Random pinning in a harmonic chain of linked squares: the zero-point energy

Atoms of mass 1 (A) and 1/2 (B) on the infinite chain of linked squares (rings ABAB, each joined to the next by a link between A sites) have one displacement x each. An A site (1/2 of all) has 2 ring bonds and 1 link bond, and a B site has 2 ring bonds. A bond costs ½K(x_i − x_j)², with K = 4 (ring) and 1 (link), and each A site has a tether 2x². Independently, with probability 1/2, each tether has its stiffness multiplied by 4.
Bound the quantum ground-state energy per atom, e, with ħ = 1.

Bounds and ranges, including those in percent, are rounded outwards (lower ends down, upper ends up). Gaps and other percentages come from the printed bounds.

Let ξ = 1 or 4 be the factor on a tether's stiffness, so that ξ_k = ⟨ξᵏ⟩ = 5/2, 17/2, 65/2, 257/2. With D the force-constant matrix in mass-weighted coordinates, e = ½ tr √D per atom. This is 1.805254 to 1.805255 if every ξ = 1, and 2.199861 to 2.199862 if every ξ = 4. It is jointly concave in the ξ's and, as a trace norm, jointly convex in their square roots. By Jensen's inequality, the uniform crystal with ξ = 5/2 gives e ≤ 2.0249, and that with ξ = 9/4 = ⟨√ξ⟩² gives e ≥ 1.9922. Raising one ξ lowers D^(−1/2), and with it the slope of e in any other, so e is also concave in the probability. Two pure domains thus give e ≥ 1/2 × 1.805254 + 1/2 × 2.199861 ≥ 2.0025.

At most μ₀ = 1 mode per atom can have ω > 0. The moments μ_k = tr Dᵏ per atom are sums over closed walks on the atoms. Staying has the weight (9 + 4ξ)/m on A and 8/m on B, and stepping along a bond −K/m. Using one tether j times brings a factor ξ_j:
μ₁ = 25/2 + 2ξ₁ = 35/2
μ₂ = 233 + 36ξ₁ + 8ξ₂ = 391
μ₃ = 4826 + 876ξ₁ + 216ξ₂ + 32ξ₃ = 9892
μ₄ = 106180 + 23456ξ₁ + 5968ξ₂ + 16ξ₁² + 1152ξ₃ + 128ξ₄ = 269536

Now 2e sums ω over the modes, and μ_k sums ω²ᵏ. By Hölder's inequality, e ≤ ½√(μ₀μ₁) ≤ 2.0917 and e ≥ ½√(μ₁³/μ₂) ≥ 1.8511. Polynomials that are nonnegative for ω ≥ 0 and have no odd power beyond ω, summed over the modes, do better:
(ω − 3)²(ω − 5)²(ω² + 16ω + 79) = ω⁶ − 83ω⁴ + 3811ω² − 15360ω + 17775 ≥ 0, so 30720e ≤ 17775μ₀ + 3811μ₁ − 83μ₂ + μ₃, or e ≤ 2.0152.
ω(ω − 4)²(ω − 5)²(101ω³ + 1818ω² + 11821ω + 29160) = 101ω⁸ − 8682ω⁶ + 291381ω⁴ − 5769200ω² + 11664000ω ≥ 0, so 23328000e ≥ 5769200μ₁ − 291381μ₂ + 8682μ₃ − 101μ₄, or e ≥ 1.9586.

Such polynomials with n double roots need the moments up to μ_2n, and the best roots are Gauss nodes. The moments are exact, from an expansion in the fluctuations of ξ with the listed number of terms.
n | μ_2n/μ_(2n−1) | terms | e ≥ | e ≤ | gap/upper bound | seconds from n − 1 to n
2 | 27.2 | 20 | 1.966 | 2.015 | 2.4% | 0.001
3 | 29.5 | 42 | 1.9941 | 2.0049 | 0.54% | 0.001
4 | 30.5 | 75 | 2.00152 | 2.00397 | 0.12% | 0.002
5 | 31.1 | 125 | 2.00295 | 2.00377 | 0.041% | 0.002
6 | 31.4 | 206 | 2.003471 | 2.003718 | 0.012% | 0.002
8 | 31.8 | 533 | 2.003686 | 2.003702 | 0.00080% | 0.003
9 | 31.9 | 819 | 2.003697 | 2.003701 | 0.00020% | 0.004
In all, 2.003697 ≤ e ≤ 2.003701.

The random mixture lies 0.056% to 0.058% above two pure domains. At other probabilities, with n = 15:
probability | μ₁ | μ₂ | e ≥ | e ≤ | excess over domains
0.1 | 15.1 | 299.8 | 1.845129 | 1.845130 | 0.022% to 0.023%
0.25 | 16 | 334 | 1.904767 | 1.904768 | 0.045% to 0.046%
0.75 | 19 | 448 | 2.102062 | 2.102063 | 0.040% to 0.041%
0.9 | 19.9 | 482.2 | 2.160808 | 2.160809 | 0.018% to 0.019%